Contact wells on a network of wires

(a) A network has the vertices A, B, C, D, E, wires of lengths AB = 1, AC = 1, BD = 1, DE = 1 and BE = 1, and one infinite lead at A and one infinite lead at D. A continuous ψ on it has the energy ∫ψ′² − Σgᵢψ(i)², with g = (1/2, 3/2, 1, 2, 3) at the vertices. Enclose the lowest energy E₀.
(b) As in (a), with g = (1/2, 3/2, 2, 2, 3).

Bounds are rounded outwards (lower ones down, upper ones up). Gaps and percentages come from the rounded numbers as printed.

(a) At fixed values v on the wells, the least ∫(ψ′² + κ²ψ²) is κv·Mv. A stretch of length L adds coth κL to M's diagonal at both ends and −1/sinh κL between them, and a half-line adds 1. So E₀ ≥ −κ² exactly when κM − diag g ≥ 0, and as no off-diagonal entry is positive it is enough that κ(Mv)ᵢ ≥ gᵢvᵢ for one positive v. Rational e^κ makes M rational.

κ = ln 8 gives (coth, 1/sinh) = (65/63, 16/63) for L = 1. With v = (1, 1, 1, 1, 1),
  (23/9) ln 8 ≥ 1/2, as (Mv)₁ = 193/63 − 16/63 − 16/63 = 23/9
  (7/3) ln 8 ≥ 3/2, as (Mv)₂ = −16/63 + 65/21 − 16/63 − 16/63 = 7/3
  (7/9) ln 8 ≥ 1, as (Mv)₃ = −16/63 + 65/63 = 7/9
  (23/9) ln 8 ≥ 2, as (Mv)₄ = −16/63 + 193/63 − 16/63 = 23/9
  (14/9) ln 8 ≥ 3, as (Mv)₅ = −16/63 − 16/63 + 130/63 = 14/9
so E₀ ≥ −ln²8 > −4.33.

κ = ln 5 gives (coth, 1/sinh) = (13/12, 5/12) for L = 1. With v = (1, 1, 1, 1, 3),
  (7/3) ln 5 ≥ 1/2, as (Mv)₁ = 19/6 − 5/12 − 5/12 = 7/3
  (7/6) ln 5 ≥ 3/2, as (Mv)₂ = −5/12 + 13/4 − 5/12 − 5/4 = 7/6
  (2/3) ln 5 ≥ 1, as (Mv)₃ = −5/12 + 13/12 = 2/3
  (3/2) ln 5 ≥ 2, as (Mv)₄ = −5/12 + 19/6 − 5/4 = 3/2
  (17/3) ln 5 ≥ 9, as (Mv)₅ = −5/12 − 5/12 + 13/2 = 17/3
so E₀ ≥ −ln²5 > −2.60.

κ = ln(9/2) gives (coth, 1/sinh) = (85/77, 36/77) for L = 1. Then v = (0, 1, 0, 1, 3) has Mv = (−36/77, 111/77, 0, 103/77, 438/77), and κv·Mv = (111/77 + 103/77 + 1314/77) ln(9/2) < 3/2 + 2 + 27 = Σgv². So E₀ ≤ −ln²(9/2) < −2.26.

So −2.60 ≤ E₀ ≤ −2.26, a gap of 14% of |E₀|. Numerically (uncertified) E₀ ≈ −2.387. On the same scale the lower bounds −4.33 and −2.60 miss it by 81% and 8.9%, and the upper by 5.3%.

(b) κ = ln 12 gives (coth, 1/sinh) = (145/143, 24/143) for L = 1. With v = (1, 1, 1, 1, 1),
  (35/13) ln 12 ≥ 1/2, as (Mv)₁ = 433/143 − 24/143 − 24/143 = 35/13
  (33/13) ln 12 ≥ 3/2, as (Mv)₂ = −24/143 + 435/143 − 24/143 − 24/143 = 33/13
  (11/13) ln 12 ≥ 2, as (Mv)₃ = −24/143 + 145/143 = 11/13
  (35/13) ln 12 ≥ 2, as (Mv)₄ = −24/143 + 433/143 − 24/143 = 35/13
  (22/13) ln 12 ≥ 3, as (Mv)₅ = −24/143 − 24/143 + 290/143 = 22/13
so E₀ ≥ −ln²12 > −6.18.

κ = ln 8 gives (coth, 1/sinh) = (65/63, 16/63) for L = 1. With v = (1, 1, 4, 1, 1),
  (113/63) ln 8 ≥ 1/2, as (Mv)₁ = 193/63 − 16/63 − 64/63 = 113/63
  (7/3) ln 8 ≥ 3/2, as (Mv)₂ = −16/63 + 65/21 − 16/63 − 16/63 = 7/3
  (244/63) ln 8 ≥ 8, as (Mv)₃ = −16/63 + 260/63 = 244/63
  (23/9) ln 8 ≥ 2, as (Mv)₄ = −16/63 + 193/63 − 16/63 = 23/9
  (14/9) ln 8 ≥ 3, as (Mv)₅ = −16/63 − 16/63 + 130/63 = 14/9
so E₀ ≥ −ln²8 > −4.33.

κ = ln 7 gives (coth, 1/sinh) = (25/24, 7/24) for L = 1. Then v = (1, 0, 6, 0, 0) has Mv = (4/3, −7/24, 143/24, 0, 0), and κv·Mv = (4/3 + 143/4) ln 7 < 1/2 + 72 = Σgv². So E₀ ≤ −ln²7 < −3.78.

So −4.33 ≤ E₀ ≤ −3.78, a gap of 14% of |E₀|. Numerically (uncertified) E₀ ≈ −3.918. On the same scale the lower bounds −6.18 and −4.33 miss it by 58% and 11%, and the upper by 3.5%.